Free energy of the spin-½ Heisenberg model on the trilayer square lattice with two types of bond at T = 4

The infinite trilayer square lattice has sites A, B and C in each cell (x,y). With a bare letter meaning cell 0, the bonds of type 1 are the translates of A–A(1,0), A–A(0,1), A–B, B–C, C–C(1,0) and C–C(0,1); those of type 2 are the translates of B–B(1,0) and B–B(0,1). Each site has Pauli matrices σ = (X, Y, Z), and H is the sum of σᵢ·σⱼ over bonds of type 1 and −(1/2) σᵢ·σⱼ over bonds of type 2. Bound f = −T ln tr e^(−H/T) per site.

Bounds are rounded outwards (lower ones down, upper ones up). Gaps and their scale Δ come from the printed numbers, and Δ is rounded up.

Cover the lattice with copies of a tile of N sites. The product of their Gibbs states gives Nf ≤ −T ln tr e^(−H_tile/T) + ⟨cut bonds⟩ (Gibbs–Bogoliubov). For a lower bound, put bonds related by H's symmetries in one class, and divide each coupling in the tile by the share of its class that the tiles keep. H is then the mean of that tiling's symmetric images, and as f is concave in H, Nf is at least the scaled tile's free energy.

The tile 1 = A, 2 = B, 3 = C has these levels.
total spin 1/2: −4, 0
total spin 3/2: 2
The trace is 2e^(1) + 2 + 4e^(−1/2) ≈ 9.8627, and the cut bonds average zero, so f ≤ −3.0516. It lacks a class of bond, and so gives no lower bound.

The tile 1 = A(0,−1), 2 = B(0,−1), 3 = C(0,−1), 4 = A, 5 = B, 6 = C, repeated by (1,0) and (0,2), has these levels.
total spin 0: the characteristic polynomial has the factor 8E³ + 60E² − 330E − 435, and the levels are −10.842, −13/2, −5/2, −1.123, 4.465
total spin 1: the characteristic polynomial has the factor 16E⁴ + 160E³ − 104E² − 2520E + 1345, and the levels are −8.400, −5.532, (−1 − 4√6)/2, −9/2, (−1 − 4√2)/2, 0.532, (−1 + 4√2)/2, 3.400, (−1 + 4√6)/2
total spin 2: (3 − 4√3)/2, −1/2 (×2), 7/2, (3 + 4√3)/2
total spin 3: 11/2
With them unrounded, the trace is e^(2.71) + 3e^(2.10) + e^(13/8) + 3e^(1.38) + 3e^(1.35) + … ≈ 119.182, so f ≤ −3.1871. Scaling 1–4, 2–5, 3–6 by 4 makes the trace 3e^(6.584) + e^(5.34) + e^(7/2) + 3e^(3.08) + 3e^(3) + … ≈ 2654, so f ≥ −5.2559.

These are the bounds from the tiles found to keep the most squared coupling, with times that leave out that search.
N | bonds kept | f ≥ | f ≤ | time
3 | 2 of 8 | – | −3.0516 | 0.01 s
6 | 7 of 16 | −5.2559 | −3.1871 | 0.02 s
9 | 12 of 24 | −4.5507 | −3.2289 | 0.07 s
12 | 20 of 32 | −4.1385 | −3.3197 | 3 s

Now order the sites by y, then x, then letter. Give each a shield, a few earlier sites, and let h be its bonds to earlier sites. By strong subadditivity, f is at least the mean over sites of ⟨h⟩ − T[S(site and shield) − S(shield)]. Each term alone is at least −T ln λmax(R), where R is e^(−h/T) traced over the site.
A has the earlier neighbours A(−1,0), A(0,−1), and R has eigenvalues 2.000, 2.621 (×3). Its shield then grows by A(1,−1), B(−1,0), B(0,−1), C(−1,0).
B has the earlier neighbours A, B(−1,0), B(0,−1), and R has eigenvalues 2.213 (×4), 2.227 (×2), 2.624 (×2). Its shield then grows by C(−1,0), C(0,−1), B(1,−1).
C has the earlier neighbours B, C(−1,0), C(0,−1), and R has eigenvalues 2.227 (×4), 3.208 (×4). Its shield then grows by C(1,−1), C(2,−1), B(1,−1).
So −(4/3) ln(2.621 × 2.624 × 3.208) gives f ≥ −4.13. The Markov entropy decomposition instead minimizes that mean over density matrices that agree wherever their images under H's symmetries overlap, with shields grown to k sites. Its gap to the best tiling's f ≤ −3.3197 is given relative to Δ = 0.870, the most that the best lower bound lets f lie below −T ln 2.
k | unknown averages | f ≥ | gap/Δ | time
2 | 12 | −3.8343 | 59% | 0.4 s
3 | 17 | −3.7348 | 48% | 0.3 s
4 | 60 | −3.6861 | 42% | 0.7 s
5 | 210 | −3.6613 | 39% | 3 s
6 | 867 | −3.6417 | 37% | 26 s

These are some uncertified averages in the density matrices that attain those bounds, with a dash where none of them holds the sites.
average | k = 2 | k = 3 | k = 6
⟨XX⟩ on A, A(1,0) | −0.359 | −0.334 | −0.288
⟨XX⟩ on A, B | −0.270 | −0.273 | −0.246
⟨XX⟩ on B, B(1,0) | 0.080 | 0.080 | 0.079
⟨ZZ⟩ on A, A(1,−1) | 0.333 | 0.214 | 0.124
⟨ZZ⟩ on A(−1,0), A(1,−1) | – | −0.433 | −0.109
⟨ZZ⟩ on A, B(−1,0) | 0.149 | 0.147 | 0.043
⟨ZZ⟩ on B(−1,0), B(0,−1) | 0.333 | 0.333 | 0.042

With translations as the only lattice symmetry, k = 5 gives −3.6726. For comparison, the high-temperature series −T ln 2 − (13/4)T⁻¹ − (23/12)T⁻² + (791/96)T⁻³ is no bound. It is set beside the bounds on f here.
T | k = 5 ≥ | tiles ≤ | series
16 | −11.306 | −11.227 | −11.299
8 | −5.985 | −5.823 | −5.965
4 | −3.662 | −3.319 | −3.576
2 | −2.996 | −2.342 | −2.461
1 | −2.961 | −2.065 | 2.380